Ground-state phase diagram of the Ising model on the body-centred tetragonal lattice

The infinite body-centred tetragonal lattice consists of the integer points (x, y, z) with all three coordinates even or all odd, with metric R² = x² + y² + 3z². Each site has a spin σ = ±1, and H = Σ J σᵢσⱼ + Σ Y σᵢσⱼσₖσₗ, counting each pair once, with couplings labelled by symmetry class. Y acts on every image of the tetrahedron (0,0,0), (2,0,0), (1,−1,1), (1,1,1) (2 per site).

class | R² | example | pairs per site
1 | 4 | (0,0,0) to (2,0,0) | 2
2 | 5 | (0,0,0) to (1,1,1) | 4
3 | 8 | (0,0,0) to (2,2,0) | 2

Bound the ground-state energy per site, E₀, for all real J₁, J₂, J₃ and Y.

With spatial averages C = ⟨σᵢσⱼ⟩ and U = ⟨σᵢσⱼσₖσₗ⟩, the energy per site is E = 2J₁C₁ + 4J₂C₂ + 2J₃C₃ + 2YU. An inequality that holds in every state of a small cluster can be averaged over all the cluster's symmetry images. That makes it a linear constraint on these moments in any configuration, periodic or not. Below, a, b, c, … are the values on a cluster's sites, in order, and brackets give the classes of their pairs.

On the right triangle a (0,0,0), b (2,0,0), c (0,2,0) [ab, ac in class 1; bc in 3], ⟨(b+c−a)²⟩ = 3 − 4C₁ + 2C₃ ≥ 1, as the sum is odd, so L₁ = 1 − 2C₁ + C₃ ≥ 0.
On the triangle a (0,0,0), b (2,2,0), c (1,1,1) [ac, bc in 2; ab in 3], (a+b−c)² ≥ 1 gives L₂ = 1 − 2C₂ + C₃ ≥ 0.
On the sites of L₂, (a+b+c)² ≥ 1 gives L₃ = 1 + 2C₂ + C₃ ≥ 0.
On the tetrahedron a (0,0,0), b (2,0,0), c (1,−1,1), d (1,1,1), add these lines, whose means follow the arrows:
  −(ab + cd) → −2C₁
  abcd → U
Over 2⁴ states the least sum is −1, so L₄ = 1 − 2C₁ + U ≥ 0.
On the tetrahedron a (0,0,0), b (2,0,0), c (1,−1,1), d (1,1,1) [ab, cd in 1; ac, ad, bc, bd in 2; abcd in U], ⟨(1−a)(1−b)(1+c)(1+d) + (1+a)(1+b)(1−c)(1−d)⟩ = 2 + 4C₁ − 8C₂ + 2U, so L₅ = 1 + 2C₁ − 4C₂ + U ≥ 0.
On the sites of L₅, ⟨(1−a)(1−b)(1−c)(1−d) + (1+a)(1+b)(1+c)(1+d)⟩ = 2 + 4C₁ + 8C₂ + 2U, so L₆ = 1 + 2C₁ + 4C₂ + U ≥ 0.
On a (0,0,0), b (2,0,0), c (0,2,0), d (2,2,0), e (1,1,1) [ab, ac, bd, cd in 1; ae, be, ce, de in 2; ad, bc in 3], ⟨(a+b+c+d−e)²⟩ = 5 + 8C₁ − 8C₂ + 4C₃ ≥ 1, so L₇ = 1 + 2C₁ − 2C₂ + C₃ ≥ 0.
On the sites of L₇, ⟨(a+b+c+d+e)²⟩ = 5 + 8C₁ + 8C₂ + 4C₃ ≥ 1, so L₈ = 1 + 2C₁ + 2C₂ + C₃ ≥ 0.

These, with the obvious 1 − C₃ ≥ 0 and 1 − U ≥ 0, enclose a polytope with 8 vertices. As E is linear, its least value at a vertex bounds E₀ from below.

vertex | k with Lₖ = 0 | C₁ | C₂ | C₃ | U | E
I | 1, 2, 4, 5 | 1 | 1 | 1 | 1 | 2J₁ + 4J₂ + 2J₃ + 2Y
II | 1, 3, 4, 6 | 1 | −1 | 1 | 1 | 2J₁ − 4J₂ + 2J₃ + 2Y
III | 1, 2, 3, 4, 5, 6, 7, 8 | 0 | 0 | −1 | −1 | −2J₃ − 2Y
IV | 5, 6, 7, 8 | −1 | 0 | 1 | 1 | 2J₃ + 2Y − 2J₁
V | 2, 5, 7 | 0 | 1/2 | 0 | 1 | 2J₂ + 2Y
VI | 4, 5, 6 | 0 | 0 | 1 | −1 | 2J₃ − 2Y
VII | 3, 6, 8 | 0 | −1/2 | 0 | 1 | 2Y − 2J₂
VIII | 1, 2, 3, 7, 8 | 0 | 0 | −1 | 1 | 2Y − 2J₃

Periodic structures realize these:
I: σ = +1 everywhere.
II: σ = −1 only where x ≡ 0 mod 2 (2-site cell).
III: σ = −1 only where x − z ≡ 0 mod 4 (2-site cell).
IV: σ = −1 only where x − y ≡ 0 mod 4 (2-site cell).
V: σ = −1 only where x − y ≡ 0, 2 mod 8 (4-site cell).
VI: σ = −1 only where x + y + z ≡ 0 mod 4 (4-site cell).
VII: σ = −1 only where 3x − y ≡ 0, 2 mod 8 (4-site cell).
VIII: σ = −1 only at (0,0,0), (2,0,0), (3,1,1), (1,1,3), with periods (4,0,0), (0,4,0), (2,2,2) (8-site cell).

As all 8 are realized, the bound is always exact. A realized vertex is a ground state wherever no adjacent vertex (in brackets) is lower, for example:
VI: J₁ + 2J₂ + 2Y ≥ 0 (I), J₁ + 2Y ≥ 2J₂ (II), J₃ ≤ 0 (III), 2Y ≥ J₁ (IV).
VII: J₁ + J₃ ≥ J₂ (II), J₂ ≥ J₃ + 2Y (III), J₂ + J₃ ≥ J₁ (IV), J₂ ≥ J₃ (VIII).
VIII: J₁ + 2J₂ + 2J₃ ≥ 0 (I), J₁ + 2J₃ ≥ 2J₂ (II), Y ≤ 0 (III), 2J₃ ≥ J₁ (IV), J₂ + J₃ ≥ 0 (V), J₃ ≥ J₂ (VII).

The last table starts from the box in which each moment has its own range, and admits the Lₖ by cluster size. It counts the region's vertices and those that a structure realizes. The searches whose results were kept took 0.7 s.

inequalities | vertices | realized | relative volume
none | 16 | 2 | 10.7
up to 3 sites | 12 | 4 | 4.44
up to 4 sites | 7 | 6 | 1.11
up to 5 sites | 8 | 8 | 1.00